Order of two Bloch levels at W in a face-centred cubic lattice with space group F4̄3m

A particle in the infinite continuum has H = −∇² + V, with

V = C₁ + 1.5 C₂ + 0.1 C₃
C₁ = cos x cos y cos z
C₂ = sin x sin y sin z
C₃ = cos(2x + 2y) + cos(2x − 2y) + cyclic

Lengths are in units of a/2π and energies of (2πħ/a)²/2m, for a cube of side a. Reciprocal vectors G = (h, j, l) have integer entries that are all even or all odd, and |G|² = h² + j² + l².

At Bloch vectors ±k, with k = (1, 1/2, 0), sector A is even under (x, y, z) → (−z, −y, x), and odd under (−z, y, −x). Sector B is odd under (−z, y, −x) and (−z, −y, x). Bound their lowest levels, E_A and E_B, and Δ = E_B − E_A. “+ cyclic” adds the two images, under x → y → z → x, of all the terms before it in its sum.

Bounds are rounded outwards (lower ones down, upper ones up). Percentages, and bounds on Δ for this V, come from the printed numbers.

Term by term V ≥ −(1×1 + 1.5×1 + 0.1×6) = −3.1, and subdividing the cell proves V ≥ v = −0.95.

Sector A has symmetrized waves of kinetic energy 1.25, 3.25, 5.25, …, of which 17 are needed.

function | kinetic energy t | mean square
f₁ = cos x sin(y/2) − sin(y/2) cos z | 1.25 | 1/2
f₂ = cos x sin(3y/2) − sin(3y/2) cos z | 3.25 | 1/2
f₃ = sin 2x cos(y/2) sin z − sin x cos(y/2) sin 2z | 5.25 | 1/4
f₄ = cos 2x sin(y/2) cos z − cos x sin(y/2) cos 2z | 5.25 | 1/4
f₅ = sin 2x cos(3y/2) sin z − sin x cos(3y/2) sin 2z | 7.25 | 1/4
f₆ = cos 2x sin(3y/2) cos z − cos x sin(3y/2) cos 2z | 7.25 | 1/4
f₇ = cos x sin(5y/2) − sin(5y/2) cos z | 7.25 | 1/2
f₈ = cos 3x sin(y/2) − sin(y/2) cos 3z | 9.25 | 1/2
f₉ = cos 3x sin(3y/2) − sin(3y/2) cos 3z | 11.25 | 1/2
f₁₀ = sin 2x cos(5y/2) sin z − sin x cos(5y/2) sin 2z | 11.25 | 1/4
f₁₁ = cos 2x sin(5y/2) cos z − cos x sin(5y/2) cos 2z | 11.25 | 1/4
f₁₂ = cos 3x sin(y/2) cos 2z − cos 2x sin(y/2) cos 3z | 13.25 | 1/4
f₁₃ = cos x sin(7y/2) − sin(7y/2) cos z | 13.25 | 1/2
f₁₄ = cos 3x sin(5y/2) − sin(5y/2) cos 3z | 15.25 | 1/2
f₁₅ = cos 3x sin(3y/2) cos 2z − cos 2x sin(3y/2) cos 3z | 15.25 | 1/4
f₁₆ = cos 2x sin(7y/2) cos z − cos x sin(7y/2) cos 2z | 17.25 | 1/4
f₁₇ = cos 3x sin(7y/2) − sin(7y/2) cos 3z | 21.25 | 1/2

C₁f₁ = (1/4) f₁ − (1/4) f₂ − (1/4) f₄ + (1/4) f₆
C₂f₁ = (1/4) f₃ − (1/4) f₅
C₃f₁ = −(1/2) f₂ − f₄ + f₆ + (1/2) f₇ − (1/2) f₉ − f₁₁ + f₁₂ + (1/2) f₁₄
Vf₁ = 0.25 f₁ − 0.3 f₂ + 0.375 f₃ − 0.35 f₄ − 0.375 f₅ + 0.35 f₆ + 0.05 f₇ − 0.05 f₉ − 0.1 f₁₁ + 0.1 f₁₂ + 0.05 f₁₄
C₁f₂ = −(1/4) f₁ + (1/4) f₄ − (1/4) f₇ + (1/4) f₁₁
C₂f₂ = (1/4) f₃ − (1/4) f₁₀
C₃f₂ = −(1/2) f₁ + f₄ − f₆ − (1/2) f₈ + (1/2) f₁₃ + f₁₅ − f₁₆ + (1/2) f₁₇
Vf₂ = −0.3 f₁ + 0.375 f₃ + 0.35 f₄ − 0.1 f₆ − 0.25 f₇ − 0.05 f₈ − 0.375 f₁₀ + 0.25 f₁₁ + 0.05 f₁₃ + 0.1 f₁₅ − 0.1 f₁₆ + 0.05 f₁₇

So f₁ has energy θ = 1.25 + 0.25 = 1.5, and squared couplings (after normalization) w₂ = 0.3² = 0.09, w₃ = 0.375²/2 = 0.0703125, w₄ = 0.35²/2 = 0.06125, w₅ = 0.375²/2 = 0.0703125, w₆ = 0.35²/2 = 0.06125, w₇ = 0.05² = 0.0025, w₉ = 0.05² = 0.0025, w₁₁ = 0.1²/2 = 0.005, w₁₂ = 0.1²/2 = 0.005 and w₁₄ = 0.05² = 0.0025. Orthogonal to f₁ and f₂, H ≥ t + v ≥ 5.25 − 0.95 = 4.3. So E = 1.377 is a lower bound if the Schur complement of H − E on f₁ and f₂ is nonnegative. Each other function lowers that by at most the product of its couplings over t + v − E, which leaves 1/2 × [[a, b], [b, c]], with
a = 0.123 − 0.1315625/2.923 − 0.1340625/4.923 − 0.0075/8.923 − 0.005/10.923 − 0.0025/12.923 ≥ 0.0492
c = 1.873 − 0.1315625/2.923 − 0.0675/4.923 − 0.0025/6.923 − 0.1015625/8.923 − 0.0025/10.923 − 0.005/12.923 − 0.005/14.923 − 0.0025/18.923 ≥ 1.8014
|b| = |−0.3 − 0.0090625/2.923 + 0.03/4.923 + 0.0125/8.923| ≤ 0.2957
As a > 0 and ac ≥ b², E_A ≥ 1.377. From above, f₁ + u f₂ has energy (1.5 − 0.6 u + 3.25 u²)/(1 + u²), and u = 0.17 gives E_A ≤ 1.451.

Sector B starts at t = 1.25, 3.25, 5.25, …, of which 17 are needed.

function | t | mean square
g₁ = cos x cos(y/2) − cos(y/2) cos z | 1.25 | 1/2
g₂ = cos x cos(3y/2) − cos(3y/2) cos z | 3.25 | 1/2
g₃ = cos 2x cos(y/2) cos z − cos x cos(y/2) cos 2z | 5.25 | 1/4
g₄ = sin 2x sin(y/2) sin z − sin x sin(y/2) sin 2z | 5.25 | 1/4
g₅ = cos 2x cos(3y/2) cos z − cos x cos(3y/2) cos 2z | 7.25 | 1/4
g₆ = sin 2x sin(3y/2) sin z − sin x sin(3y/2) sin 2z | 7.25 | 1/4
g₇ = cos x cos(5y/2) − cos(5y/2) cos z | 7.25 | 1/2
g₈ = cos 3x cos(y/2) − cos(y/2) cos 3z | 9.25 | 1/2
g₉ = cos 3x cos(3y/2) − cos(3y/2) cos 3z | 11.25 | 1/2
g₁₀ = cos 2x cos(5y/2) cos z − cos x cos(5y/2) cos 2z | 11.25 | 1/4
g₁₁ = sin 2x sin(5y/2) sin z − sin x sin(5y/2) sin 2z | 11.25 | 1/4
g₁₂ = cos 3x cos(y/2) cos 2z − cos 2x cos(y/2) cos 3z | 13.25 | 1/4
g₁₃ = cos x cos(7y/2) − cos(7y/2) cos z | 13.25 | 1/2
g₁₄ = cos 3x cos(5y/2) − cos(5y/2) cos 3z | 15.25 | 1/2
g₁₅ = cos 3x cos(3y/2) cos 2z − cos 2x cos(3y/2) cos 3z | 15.25 | 1/4
g₁₆ = cos 2x cos(7y/2) cos z − cos x cos(7y/2) cos 2z | 17.25 | 1/4
g₁₇ = cos 3x cos(7y/2) − cos(7y/2) cos 3z | 21.25 | 1/2

C₁g₁ = −(1/4) g₁ − (1/4) g₂ + (1/4) g₃ + (1/4) g₅
C₂g₁ = (1/4) g₄ + (1/4) g₆
C₃g₁ = (1/2) g₂ − g₃ − g₅ + (1/2) g₇ + (1/2) g₉ − g₁₀ + g₁₂ + (1/2) g₁₄
Vg₁ = −0.25 g₁ − 0.2 g₂ + 0.15 g₃ + 0.375 g₄ + 0.15 g₅ + 0.375 g₆ + 0.05 g₇ + 0.05 g₉ − 0.1 g₁₀ + 0.1 g₁₂ + 0.05 g₁₄
C₁g₂ = −(1/4) g₁ + (1/4) g₃ − (1/4) g₇ + (1/4) g₁₀
C₂g₂ = −(1/4) g₄ + (1/4) g₁₁
C₃g₂ = (1/2) g₁ − g₃ − g₅ + (1/2) g₈ + (1/2) g₁₃ + g₁₅ − g₁₆ + (1/2) g₁₇
Vg₂ = −0.2 g₁ + 0.15 g₃ − 0.375 g₄ − 0.1 g₅ − 0.25 g₇ + 0.05 g₈ + 0.25 g₁₀ + 0.375 g₁₁ + 0.05 g₁₃ + 0.1 g₁₅ − 0.1 g₁₆ + 0.05 g₁₇

Here θ = 1.25 − 0.25 = 1, and w₂ = 0.2² = 0.04, w₃ = 0.15²/2 = 0.01125, w₄ = 0.375²/2 = 0.0703125, w₅ = 0.15²/2 = 0.01125, w₆ = 0.375²/2 = 0.0703125, w₇ = 0.05² = 0.0025, w₉ = 0.05² = 0.0025, w₁₀ = 0.1²/2 = 0.005, w₁₂ = 0.1²/2 = 0.005 and w₁₄ = 0.05² = 0.0025. Keeping g₁ and g₂, with E = 0.9446 below 5.25 − 0.95:
a = 0.0554 − 0.0815625/3.3554 − 0.0840625/5.3554 − 0.0075/9.3554 − 0.005/11.3554 − 0.0025/13.3554 ≥ 0.01396
c = 2.3054 − 0.0815625/3.3554 − 0.0675/5.3554 − 0.0025/7.3554 − 0.1015625/9.3554 − 0.0025/11.3554 − 0.005/13.3554 − 0.005/15.3554 − 0.0025/19.3554 ≥ 2.25624
|b| = |−0.2 + 0.0590625/3.3554 + 0.02/5.3554 + 0.0125/9.3554| ≤ 0.17733
As a > 0 and ac ≥ b², E_B ≥ 0.9446. From above, g₁ + u g₂ has energy (1 − 0.4 u + 3.25 u²)/(1 + u²), and u = 0.088 gives E_B ≤ 0.9824.

So far −0.5064 ≤ Δ ≤ −0.3946, which already puts B lower. Now let P project on a sector's n functions of least kinetic energy, listed above or not. Ritz's upper bound ignores the rest. Schur's lower bound keeps the couplings to them, but lowers V to −0.95 among them. Aronszajn's lowers W = V + 0.95 ≥ 0 to WP(PWP)⁻¹PW, and also bounds the second level, which Temple's inequality needs.

sector | n | Ritz (upper) | Schur | Aronszajn | Temple | (upper − best lower)/splitting | time
A | 1 | 1.50 | 1.33 | 1.35 | 1.10 | 34% | 4 ms
A | 4 | 1.413 | 1.389 | 1.390 | 1.347 | 5.2% | 4 ms
A | 11 | 1.39407 | 1.39381 | 1.39381 | 1.39231 | 0.059% | 4 ms
A | 25 | 1.3938413 | 1.3938344 | 1.3938345 | 1.3937621 | 0.0015% | 6 ms
B | 1 | 1.000 | 0.929 | 0.935 | 0.839 | 15% | 4 ms
B | 4 | 0.967 | 0.949 | 0.950 | 0.924 | 3.9% | 4 ms
B | 11 | 0.95279 | 0.95243 | 0.95244 | 0.95089 | 0.079% | 5 ms
B | 25 | 0.9524615 | 0.9524584 | 0.9524584 | 0.9524313 | 0.00070% | 6 ms

Hence −0.4413829 ≤ Δ ≤ −0.4413730, and B is lower. Among all the levels at this k (uncertified), E_A is band 3 and E_B is band 2.

First-order perturbation theory gives Δ = −0.5. Second order gives 1.5 − 0.09/2 − 0.1315625/4 − 0.1340625/6 − 0.0075/10 − 0.005/12 − 0.0025/14 ≈ 1.39842 for A, which is provably too high, by about 1.0% of |Δ|. For B it gives 1 − 0.04/2 − 0.0815625/4 − 0.0840625/6 − 0.0075/10 − 0.005/12 − 0.0025/14 ≈ 0.94425, which is provably too low, by about 1.9% of |Δ|.

By Hellmann–Feynman, ⟨C⟩ is a level's slope in that term's amplitude. The means in the converged states are uncertified, and the last column is proved.

term | mean in f₁ | in state A | in g₁ | in state B | Δ without the term
C₁ | 1/4 | 0.13 | −1/4 | −0.30 | [−0.000001, 0.000001]
C₂ | 0 | −0.05 | 0 | −0.03 | [−0.454, −0.453]
C₃ | 0 | −0.27 | 0 | 0.12 | [−0.483, −0.482]